23 free fermions in a floor plan of nine rectangles

· · · · A
B C D E F
G H I · ·

The lettered columns are 2, 2, 2, 3 and 1 wide, and the rows, from the top, 1, 3 and 3 high. Spinless fermions fill the lowest 23 levels λₙ of the continuum −∇² in their union, which has hard walls. Bound each level and the total energy. Do these levels obey Pólya's conjecture?

Bounds are rounded outwards (lower ones down, upper ones up), and the levels' ratios to Pólya's bound are rounded down. Gaps and percentages come from the printed bounds.

With area 49, the Li–Yau bound on the sum is 2π×23²/49 ≥ 67.83. Cutting the region into rectangles, and freeing each side that isn't entirely wall, lowers every level. A rectangle's levels are π² times the sum of (half-waves/length)² along x and y:

piece | size | hard on | levels/π²
AF | 1×4 | right, bottom, top | (1/2)² + (1/4)² = 5/16; (1/2)² + (1/2)² = 1/2; too high: (1/2)² + (3/4)² = 13/16
BCDGHI | 6×6 | left, bottom, top | (1/12)² + (1/6)² = 5/144; (1/4)² + (1/6)² = 13/144; (1/12)² + (1/3)² = 17/144; (1/4)² + (1/3)² = 25/144; (5/12)² + (1/6)² = 29/144; (1/12)² + (1/2)² = 37/144; (5/12)² + (1/3)² = 41/144; (1/4)² + (1/2)² = 5/16; (7/12)² + (1/6)² = 53/144; (5/12)² + (1/2)² = 61/144; (1/12)² + (2/3)² = 65/144; (7/12)² + (1/3)² = 65/144; (1/4)² + (2/3)² = 73/144; (7/12)² + (1/2)² = 85/144; (3/4)² + (1/6)² = 85/144; (5/12)² + (2/3)² = 89/144; too high: (3/4)² + (1/3)² = 97/144
E | 3×3 | bottom, top | 0 + (1/3)² = 1/9; (1/3)² + (1/3)² = 2/9; 0 + (2/3)² = 4/9; (1/3)² + (2/3)² = 5/9; (2/3)² + (1/3)² = 5/9; too high: (2/3)² + (2/3)² = 8/9

Hard partitions raise every level:

piece | size | levels/π²
A | 1×1 | too high: 1 + 1 = 2
BCDGHI | 6×6 | (1/6)² + (1/6)² = 1/18; (1/6)² + (1/3)² = 5/36; (1/3)² + (1/6)² = 5/36; (1/3)² + (1/3)² = 2/9; (1/6)² + (1/2)² = 5/18; (1/2)² + (1/6)² = 5/18; (1/3)² + (1/2)² = 13/36; (1/2)² + (1/3)² = 13/36; (1/6)² + (2/3)² = 17/36; (2/3)² + (1/6)² = 17/36; (1/2)² + (1/2)² = 1/2; (1/3)² + (2/3)² = 5/9; (2/3)² + (1/3)² = 5/9; (1/2)² + (2/3)² = 25/36; (2/3)² + (1/2)² = 25/36; (1/6)² + (5/6)² = 13/18; (5/6)² + (1/6)² = 13/18; (1/3)² + (5/6)² = 29/36; (5/6)² + (1/3)² = 29/36; too high: (2/3)² + (2/3)² = 8/9
EF | 4×3 | (1/4)² + (1/3)² = 25/144; (1/2)² + (1/3)² = 13/36; (1/4)² + (2/3)² = 73/144; (3/4)² + (1/3)² = 97/144; (1/2)² + (2/3)² = 25/36; too high: (3/4)² + (2/3)² = 145/144

Crouzeix–Raviart levels μₙ on triangles of diameter at most h give 1/λₙ ≤ 1/μₙ + (0.1893h)² (Liu). This proves λ₂₆ ≥ 8.55, which lets the Lehmann–Goerisch method turn 25 piecewise polynomial Ritz functions into lower bounds. Level by level, there are four lower bounds and two upper ones:

n | ≥ cut | ≥ enclosing 10×7 box | ≥ Liu | ≥ Lehmann | ≤ Ritz | ≤ partitioned
1 | 0.342 | 0.300 | 0.520 | 0.52217 | 0.52218 | 0.549
2 | 0.891 | 0.596 | 1.127 | 1.13315 | 1.13316 | 1.371
3 | 1.096 | 0.904 | 1.363 | 1.36823 | 1.36824 | 1.371
4 | 1.165 | 1.089 | 1.526 | 1.53293 | 1.53294 | 1.714
5 | 1.713 | 1.200 | 2.033 | 2.04405 | 2.04406 | 2.194
6 | 1.987 | 1.693 | 2.421 | 2.43889 | 2.43890 | 2.742
7 | 2.193 | 1.780 | 2.698 | 2.72108 | 2.72109 | 2.742
8 | 2.535 | 1.911 | 2.909 | 2.93365 | 2.93366 | 3.565
9 | 2.810 | 2.207 | 3.473 | 3.50518 | 3.50521 | 3.565
10 | 3.084 | 2.384 | 3.525 | 3.55576 | 3.55578 | 3.565
11 | 3.084 | 2.668 | 4.241 | 4.29976 | 4.29979 | 4.661
12 | 3.632 | 2.701 | 4.409 | 4.46279 | 4.46285 | 4.661
13 | 4.180 | 3.273 | 4.624 | 4.68723 | 4.68735 | 4.935
14 | 4.386 | 3.321 | 4.858 | 4.91670 | 4.91676 | 5.004
15 | 4.455 | 3.391 | 5.010 | 5.07818 | 5.07824 | 5.484
16 | 4.455 | 3.617 | 5.295 | 5.36959 | 5.36983 | 5.484
17 | 4.934 | 3.754 | 5.690 | 5.77850 | 5.77859 | 6.649
18 | 5.003 | 4.110 | 5.801 | 5.89051 | 5.89079 | 6.854
19 | 5.483 | 4.280 | 6.660 | 6.77942 | 6.78013 | 6.854
20 | 5.483 | 4.358 | 6.722 | 6.82829 | 6.82952 | 6.854
21 | 5.825 | 4.801 | 6.818 | 6.95741 | 6.95776 | 7.129
22 | 5.825 | 5.037 | 6.962 | 7.11352 | 7.11590 | 7.129
23 | 6.099 | 5.134 | 7.502 | 7.65958 | 7.66059 | 7.951

Below, bracketing sums the cut and partitioned columns, and the finer Liu row and the last row sum theirs. The other rows are separate runs. Rows with a polynomial degree use Lehmann–Goerisch and Ritz, on meshes that are plain or graded towards the re-entrant corners. Liu's totals are compared with the last upper bound.

method | size | total ≥ | total ≤ | gap/upper | time
bracketing | 3 and 3 pieces | 80 | 104 | 23% | –
Liu, h = 0.90 | 416 edges | 79.51 | – | 19% | 50 ms
Liu, h = 0.23 | 6992 edges | 96.18 | – | 1.4% | 1.0 s
degree 2 | 121 functions | no bound, as Ritz value 25 is 9.680 | 105.1 | – | 10 ms
degree 3 | 292 functions | 93.2 | 98.3 | 5.2% | 40 ms
degree 3, graded | 496 functions | 93.8 | 98.2 | 4.5% | 60 ms
degree 5, graded | 2016 functions | 97.5765 | 97.5834 | 0.0071% | 0.2 s

Pólya's λₙ ≥ 4πn/49 holds for all 23: in order, the levels are at least 2.03, 2.20, 1.77, 1.49, 1.59, 1.58, 1.51, 1.42, 1.51, 1.38, 1.52, 1.45, 1.40, 1.36, 1.32, 1.30, 1.32, 1.27, 1.39, 1.33, 1.29, 1.26, 1.29 times as high. Summed, it would give 70.78, or 73% of the last upper bound.